N-representability conditions along a potential curve: starting from two C–H σ bonds of trimethylborane

We compare three geometries.
A. Trimethylborane (C₃H₉B, SMILES CB(C)C, with its heavy atoms numbered from the left). Bond lengths in Å: C4–H12, C4–H13 1.09.
B. Trimethylborane, with its C4–H11, C4–H12 and C4–H13 bonds stretched from 1.09 to 1.25 Å.
C. Trimethylborane, with its C4–H11, C4–H12 and C4–H13 bonds stretched from 1.09 to 2.10 Å.

We keep 4 electrons in 4 atom-centred combinations of RHF/cc-pVDZ orbitals, and freeze the other 28. They are 1 = sp(C4→H12), 2 = s(H12), 3 = sp(C4→H13), 4 = s(H13).

H = Σ h_pq E_pq + ½ Σ (pq|rs)(E_pq E_rs − δ_qr E_ps), where E_pq = a_p†a_q + b_p†b_q, and a and b annihilate up and down electrons. Our bounds are for this finite model, defined by these rounded integrals, with h_pq = h_qp, (pq|rs) = (qp|rs) = (rs|pq) and all others zero. Repulsion integrals under 3 were replaced by their mean field. All energies are in millihartree. H leaves out the nuclear repulsion and the frozen electrons' energy, which change with the geometry, so only the gaps can be compared between geometries. Each integral is given at A/B/C.
h11 = −1886/−1793/−1420, h22 = −1486/−1435/−1135, h33 = −1886/−1793/−1420, h44 = −1486/−1435/−1135, h12 = −399/−304/−71, h13 = −140/−133/−44, h14 = −63/−43/0, h23 = −63/−43/0, h24 = −31/−30/−13, h34 = −399/−304/−71
(11|11) = 778/749/605, (11|22) = 489/449/293, (11|33) = 646/619/522, (11|44) = 380/348/242, (22|22) = 795/758/611, (22|33) = 380/348/242, (22|44) = 267/242/162, (33|33) = 778/749/605, (33|44) = 489/449/293, (44|44) = 795/758/611
(12|12) = 16/13/8, (13|13) = 68/62/37, (14|14) = 6/4/0, (23|23) = 6/4/0, (34|34) = 16/13/8
(11|12) = 0/−6/−20, (11|13) = 34/32/4, (11|14) = 18/14/3, (11|23) = 8/6/0, (11|24) = −5/0/5, (11|34) = −24/−24/−22, (22|12) = 26/14/−14, (22|13) = 27/23/4, (22|14) = 12/11/0, (22|23) = −12/−10/0, (22|24) = −5/−3/0, (22|34) = −8/−6/−3, (33|12) = −24/−24/−22, (33|13) = 34/32/4, (33|14) = 8/6/0, (33|23) = 18/14/3, (33|24) = −5/0/5, (33|34) = 0/−6/−20, (44|12) = −8/−6/−3, (44|13) = 27/23/4, (44|14) = −12/−10/0, (44|23) = 12/11/0, (44|24) = −5/−3/0, (44|34) = 26/14/−14
(12|13) = 6/4/0, (13|14) = −4/−4/−3, (13|23) = −4/−4/−3, (13|34) = 6/4/0

We want one set of conditions that bounds the energy E of the lowest singlet well at all three geometries. Which are needed where? The variational 2-RDM (two-electron reduced density matrix) lower bound, or bootstrap, is a semidefinite program. Its unknowns are the one- and two-body moments (expectation values), and it minimizes ⟨H⟩ under conditions that the true state meets. The moments that it finds, the minimizer, need not be those of any state. They can be taken real, and averaged over spin rotations. We start with the sum rules ⟨N⟩ = 4, ⟨E_pq N⟩ = 4⟨E_pq⟩ and ⟨S²⟩ = 0, and with ⟨O†O⟩ ≥ 0 for every O that removes two electrons (the P condition), adds two (Q) or moves one (G). At each step we try further conditions, going on to larger ones, up to a limit, if none gains much. We shortlist them by their results, and from that list keep the cheapest that lowers the largest gap at least three quarters as much as the best.

For orbital 1, say, α1 = a1†a1, β1 = b1†b1, α1′ = 1 − α1, n1 = E11, q1 = n1 − 1, S1 is its spin, and s1 projects on single occupation. Numbers are computed in floating point unless they are called proved. Proved bounds are rounded outwards. Unproved energies and gains can be off by 1 in their last digit, as we round them so that they add up. Working uses the printed numbers, an expectation value given without working uses the unrounded moments, and a 0 may be a small number rounded.

The upper bounds come from trial states. Their main configurations are given as the number of electrons in each orbital, with their weights rounded down.
At A, the lowest singlet eigenvector is at −5508.702, with 1111 33.9%, 1120 15.0%, 2011 15.0%, 0211 9.2%, 1102 9.2%, 2020 5.9%.
At B, the lowest singlet eigenvector is at −5060.121, with 1111 37.2%, 1120 13.7%, 2011 13.7%, 0211 9.8%, 1102 9.8%, 2020 4.4%.
At C, the lowest singlet eigenvector is at −3596.653, with 1111 61.3%, 0211 8.8%, 1102 8.8%, 1120 7.6%, 2011 7.6%, 0220 1.7%.

Step 1. P, Q and G leave gaps of 1.024, 1.202 and 3.285.

We look at A. We show a few of the moments, rounded, in units of 10⁻⁴. We mostly pick ones that differ a lot from the trial state's, or that a test below depends on.
moment | meaning | trial state | minimizer
S1·S2 | spin correlation of sp(C4→H12) and s(H12) | −4357 | −4384
S1·S3 | spin correlation of sp(C4→H12) and sp(C4→H13) | 99 | 113
S1·S4 | spin correlation of sp(C4→H12) and s(H13) | −108 | −116
S2·S4 | spin correlation of s(H12) and s(H13) | 102 | 113
S3·S4 | spin correlation of sp(C4→H13) and s(H13) | −4357 | −4384
E21² | a pair from sp(C4→H12) to s(H12) | 4048 | 4023
E31² | a pair from sp(C4→H12) to sp(C4→H13) | −68 | −108
Against the trial state, the minimizer changes the terms of H that move no electrons by −1.79. Among the others, it saves most on moving a pair from sp(C4→H12) to sp(C4→H13) (−0.27).

To find the numbered tests, we scan thousands of simple inequalities at the minimizer, and pick a few that it breaks, favouring short ones with a large estimated gain. For contrast, we sometimes add one that it meets.

Erdahl's T1 condition is ⟨O†O + OO†⟩ ≥ 0 for any sum O of products of three annihilators. The three-body terms cancel.
(1) This tests the amplitude for moving an electron from sp(C4→H12) to s(H13) with the T1 operators u = a1a2b3, v = b2a3a4 and w = a2b3a4, writing (u,v) for ⟨u†v + vu†⟩.
(u,u) = ⟨α1α2β3 + α1′α2′β3′⟩ = ⟨¼ + ¼ q1q2 + ¼ q1q3 + ¼ q2q3 + ⅓ S1·S2 − ⅓ S1·S3 − ⅓ S2·S3⟩ = 2500 + ¼(−4146) + ¼(−126) + ¼(122) + ⅓(−4384) − ⅓(113) − ⅓(−116) ≈ 2.2
(v,v) = ⟨β2α3α4 + β2′α3′α4′⟩ = ⟨¼ + ¼ q2q3 + ¼ q2q4 + ¼ q3q4 − ⅓ S2·S3 − ⅓ S2·S4 + ⅓ S3·S4⟩ = 2500 + ¼(122) + ¼(−126) + ¼(−4146) − ⅓(−116) − ⅓(113) + ⅓(−4384) ≈ 2.2
(w,w) = ⟨α2β3α4 + α2′β3′α4′⟩ = ⟨¼ + ¼ q2q3 + ¼ q2q4 + ¼ q3q4 − ⅓ S2·S3 + ⅓ S2·S4 − ⅓ S3·S4⟩ = 2500 + ¼(122) + ¼(−126) + ¼(−4146) − ⅓(−116) + ⅓(113) − ⅓(−4384) ≈ 3000
(u,v) = 0
(u,w) = ⟨−a4†a1 + a4†a1α2 + a4†a1β3⟩ = ⟨⅙ E41q2 + ⅓ E41q3 − ⅙ E21E42 + ⅙ E31E43⟩ = ⅙(−125) + ⅓(117) − ⅙(271) + ⅙(−321) = −80.5
(v,w) = ⟨−a2†b3†b2a3⟩ = ⟨⅔ S2·S3⟩ = ⅔(−116) ≈ −77
For O = 20u + 20v + w, (O,O) = 400(2.2) + 400(2.2) + 3000 + 800(0) + 40(−80.5) + 40(−77) = −1540, which is impossible. The trial state gives 599.

We look at B.
moment | meaning | trial state | minimizer
S1·S3 | spin correlation of sp(C4→H12) and sp(C4→H13) | 135 | 163
S2·S4 | spin correlation of s(H12) and s(H13) | 134 | 163
S3·S4 | spin correlation of sp(C4→H13) and s(H13) | −4562 | −4593
E31² | a pair from sp(C4→H12) to sp(C4→H13) | −69 | −129
E31E42 | electrons from sp(C4→H12) to sp(C4→H13) and from s(H12) to s(H13) | 96 | 190
Against the trial state, the minimizer changes the terms of H that move no electrons by −2.18. Among the others, it saves most on moving a pair from sp(C4→H12) to sp(C4→H13) (−0.37).

(2) This tests the amplitude for moving two electrons from sp(C4→H12) and s(H12) to sp(C4→H13) and s(H13) with the T1 operators u = b1a3a4, v = a1b1a2 and w = a1a3b4.
(u,u) = ⟨β1α3α4 + β1′α3′α4′⟩ = ⟨¼ + ¼ q1q3 + ¼ q1q4 + ¼ q3q4 − ⅓ S1·S3 − ⅓ S1·S4 + ⅓ S3·S4⟩ = 0
(v,v) = ⟨α1β1α2 + α1′β1′α2′⟩ = ⟨½ − ½ s1 + ½ q1q2⟩ = 0
(w,w) = ⟨α1α3β4 + α1′α3′β4′⟩ = ⟨¼ + ¼ q1q3 + ¼ q1q4 + ¼ q3q4 + ⅓ S1·S3 − ⅓ S1·S4 − ⅓ S3·S4⟩ = 3171
(u,v) = ⟨−a3†a4†a2a1⟩ = ⟨−⅙ E31E42 + ⅙ E41E32⟩ = 0
(u,w) = ⟨−a1†b4†b1a4⟩ = ⟨⅔ S1·S4⟩ = −109
(v,w) = ⟨−a3†b4†b1a2⟩ = ⟨−⅙ E31E42 − ⅓ E41E32⟩ = −95
For O = 20u + 12v + w, (O,O) = 400(0) + 144(0) + 3171 + 480(0) + 40(−109) + 24(−95) = −3469, which is impossible. The trial state gives 1477.

We look at C.
moment | meaning | trial state | minimizer
S1·S3 | spin correlation of sp(C4→H12) and sp(C4→H13) | 531 | 763
S2·S4 | spin correlation of s(H12) and s(H13) | 492 | 735
S3·S4 | spin correlation of sp(C4→H13) and s(H13) | −5758 | −5870
E42 | an electron from s(H12) to s(H13) | −630 | −616
E31² | a pair from sp(C4→H12) to sp(C4→H13) | 29 | −21
Against the trial state, the minimizer changes the terms of H that move no electrons by −5.79. Among the others, it saves most on moving a pair from sp(C4→H12) to sp(C4→H13) (−0.18).

(3) This tests the amplitude for moving two electrons from s(H12) and sp(C4→H13) to sp(C4→H12) and s(H13) with the T1 operators u = b1a3a4, v = a1a3b4 and w = a2a3b3.
(u,u) = ⟨β1α3α4 + β1′α3′α4′⟩ = ⟨¼ + ¼ q1q3 + ¼ q1q4 + ¼ q3q4 − ⅓ S1·S3 − ⅓ S1·S4 + ⅓ S3·S4⟩ = 13
(v,v) = ⟨α1α3β4 + α1′α3′β4′⟩ = ⟨¼ + ¼ q1q3 + ¼ q1q4 + ¼ q3q4 + ⅓ S1·S3 − ⅓ S1·S4 − ⅓ S3·S4⟩ = 4435
(w,w) = ⟨α2α3β3 + α2′α3′β3′⟩ = ⟨½ − ½ s3 + ½ q2q3⟩ = 1203
(u,v) = ⟨−a1†b4†b1a4⟩ = ⟨⅔ S1·S4⟩ = −522
(u,w) = ⟨−a4†b1†b3a2⟩ = ⟨−⅙ E12E43 − ⅓ E42E13⟩ = −134
(v,w) = ⟨a1†b4†b3a2⟩ = ⟨⅓ E12E43 + ⅙ E42E13⟩ = 2047
For O = 4u + v − w, (O,O) = 16(13) + 4435 + 1203 + 8(−522) − 8(−134) − 2(2047) = −1352, which is impossible. The trial state gives 208.

(4) The spin of s(H12) can couple to sp(C4→H12) only while that holds one electron, and S1·S2 is −¾ in a singlet and ¼ in a triplet. So S1·S2 ≥ −¾ s1.
⟨¾ s1 + S1·S2⟩ = ¾(7853) + (−5870) = 19.75, so it holds. The trial state gives 85.

Three sets in braces give the orbitals for each of O's three factors. Doublet or quartet limits O to that spin. We can ask that a few orbitals have a positive reduced density matrix, with only the electron numbers and spins that the other orbitals can complete. Its higher moments are new unknowns, shared with any other condition on those orbitals.
A condition's cost is its number of Lagrange multipliers: one for an equation or inequality, and r(r + 1)/2 for each spin block with r rows, which makes 424 for P, Q and G. Its gain is the rise in the bound when we add it and solve again.
To search for good orbitals for a type of condition, we estimate the gains of many choices at one geometry, solve with up to three of the most promising, and list the best at that geometry. Other candidates may just take the orbitals of a numbered test. In all we solve with 10 conditions, and list 7.
condition | cost | gain at A | gain at B | gain at C | largest gap
(3) alone | 1 | 0.052 | 0.197 | 0.745 | 2.540
(1) with any coefficients | 6 | 0.246 | 0.173 | 0.399 | 2.886
(2) with any coefficients | 6 | 0.000 | 0.407 | 0.573 | 2.712
quartet T1 | 10 | 0.000 | 0.000 | 0.000 | 3.285
T1 on {2}{3}{1,4} | 13 | 0.250 | 0.370 | 1.072 | 2.213
T1 on {1,2}{1,2}{3,4} | 39 | 0.334 | 0.776 | 1.507 | 1.778
density matrix of {1,3,4} | 78 | 0.896 | 1.007 | 2.007 | 1.278
We keep T1 on {1,2}{1,2}{3,4}, and the gaps become 0.690, 0.426 and 1.778.

Step 2. The largest gap is at C.
moment | meaning | trial state | minimizer
q1q2 | excess electrons in sp(C4→H12) times excess electrons in s(H12) | −2138 | −2142
S1·S4 | spin correlation of sp(C4→H12) and s(H13) | −616 | −569
S2·S4 | spin correlation of s(H12) and s(H13) | 492 | 452
E31 | an electron from sp(C4→H12) to sp(C4→H13) | 830 | 928
E12E31 | electrons from s(H12) to sp(C4→H12) and from sp(C4→H12) to sp(C4→H13) | 721 | 809

(5) This tests the amplitude for moving an electron from s(H12) to sp(C4→H13) with the T1 operators u = a1a2b2 and v = b1a2a3.
(u,u) = ⟨α1α2β2 + α1′α2′β2′⟩ = ⟨½ − ½ s2 + ½ q1q2⟩ = 5000 − ½(7845) + ½(−2142) = 6.5
(v,v) = ⟨β1α2α3 + β1′α2′α3′⟩ = ⟨¼ + ¼ q1q2 + ¼ q1q3 + ¼ q2q3 − ⅓ S1·S2 − ⅓ S1·S3 + ⅓ S2·S3⟩ = 2500 + ¼(−2142) + ¼(−372) + ¼(284) − ⅓(−5759) − ⅓(509) + ⅓(−578) ≈ 3500
(u,v) = ⟨−a3†b1†b2a1⟩ = ⟨−⅙ E32 − ⅙ E32q1 − ⅓ E12E31⟩ = −⅙(−17) − ⅙(−368) − ⅓(809) = −205.5
For O = 18u + v, (O,O) = 324(6.5) + 3500 + 36(−205.5) = −1792, which is impossible. The trial state gives 208.

T2 is like T1, but for products of a creator followed by two annihilators. T2′ extends T2 by letting each of its two squares add its own single annihilators, on any of the same orbitals, to O. Braces limit O to some orbitals.
We solve with 15 conditions, and list 7.
condition | cost | gain at A | gain at B | gain at C | largest gap
(5) alone | 1 | 0.000 | 0.000 | 0.130 | 1.648
T1 on {1,2} | 3 | 0.000 | 0.000 | 0.000 | 1.778
T1 on {1}{2}{2,3} | 7 | 0.032 | 0.003 | 0.188 | 1.590
quartet T1 | 10 | 0.000 | 0.000 | 0.000 | 1.778
T1 on {3,4}{3,4}{1,2,4} | 58 | 0.105 | 0.080 | 0.412 | 1.366
density matrix of {1,2,3} | 78 | 0.604 | 0.301 | 0.910 | 0.868
T2′ on {1,2} | 81 | 0.000 | 0.000 | 0.000 | 1.778
We keep the density matrix of {1,2,3}, and the gaps become 0.086, 0.125 and 0.868.

Step 3. The largest gap is at C.
moment | meaning | trial state | minimizer
q4 | excess electrons in s(H13) | 108 | 129
s3 | sp(C4→H13) singly occupied | 7791 | 7805
q2q4 | excess electrons in s(H12) times excess electrons in s(H13) | −216 | −265
E31 | an electron from sp(C4→H12) to sp(C4→H13) | 830 | 863
E13E43 | electrons from sp(C4→H13) to sp(C4→H12) and from sp(C4→H13) to s(H13) | 402 | 439

(6) This tests the amplitude for moving two electrons from sp(C4→H13) to sp(C4→H12) and s(H13) with the T1 operators u = a3b3a4, v = a1a2b2 and w = a1a4b4.
(u,u) = ⟨α3β3α4 + α3′β3′α4′⟩ = ⟨½ − ½ s3 + ½ q3q4⟩ = 5000 − ½(7805) + ½(−2121) = 37
(v,v) = ⟨α1α2β2 + α1′α2′β2′⟩ = ⟨½ − ½ s2 + ½ q1q2⟩ = 5000 − ½(7824) + ½(−2155) = 10.5
(w,w) = ⟨α1α4β4 + α1′α4′β4′⟩ = ⟨½ − ½ s4 + ½ q1q4⟩ = 5000 − ½(7854) + ½(240) = 1193
(u,v) = 0
(u,w) = ⟨−a1†b4†b3a3⟩ = ⟨−½ E13E43⟩ = −½(439) = −219.5
(v,w) = ⟨a4†b4†b2a2⟩ = ⟨½ E42²⟩ = ½(−29) = −14.5
For O = 6u + v + w, (O,O) = 36(37) + 10.5 + 1193 + 12(0) + 12(−219.5) + 2(−14.5) = −127.5, which is impossible. The trial state gives 31. Mixing in 127.5/158.5 ≈ 80% of the trial state would repair it, so alone it can close at most that much of the gap.

We solve with 11 conditions, and list 6.
condition | cost | gain at A | gain at B | gain at C | largest gap
(6) alone | 1 | 0.000 | 0.000 | 0.017 | 0.851
quartet T1 | 10 | 0.000 | 0.000 | 0.000 | 0.868
T1 on {4}{1,3}{3,4} | 16 | 0.000 | 0.000 | 0.045 | 0.823
(6) for every choice of orbitals | 24 | 0.000 | 0.000 | 0.017 | 0.851
density matrix of {2,3,4} | 78 | 0.043 | 0.083 | 0.819 | 0.049
T2′ on {1,2} | 81 | 0.000 | 0.000 | 0.000 | 0.868
We keep the density matrix of {2,3,4}, and the gaps become 0.043, 0.042 and 0.049.

The non-parallelity error, the largest gap less the smallest, has gone from 2.261 to 0.007. For comparison, P, Q and G would leave 0.025, 0.052 and 0.538 with all of T1 at a cost of 220, or 0.000, 0.002 and 0.190 with all of T2′ at a cost of 2928.

For the conditions that we kept, the Lagrange multipliers write H as a constant plus terms with nonnegative expectation values (a sum-of-squares certificate, too long to print). Rounding them and the trial states, checking in exact arithmetic and rounding the result outwards proves −5508.745 ≤ E(A) ≤ −5508.701, −5060.163 ≤ E(B) ≤ −5060.120 and −3596.702 ≤ E(C) ≤ −3596.652.
Evaluating the certificate in the trial state shows where the remaining gap at C is, rounded so as to add up: 0.017 in P, 0.014 in Q, 0.009 in G, 0.002 in T1 on {1,2}{1,2}{3,4}, 0.003 in the density matrix of {1,2,3} and 0.004 in the density matrix of {2,3,4}.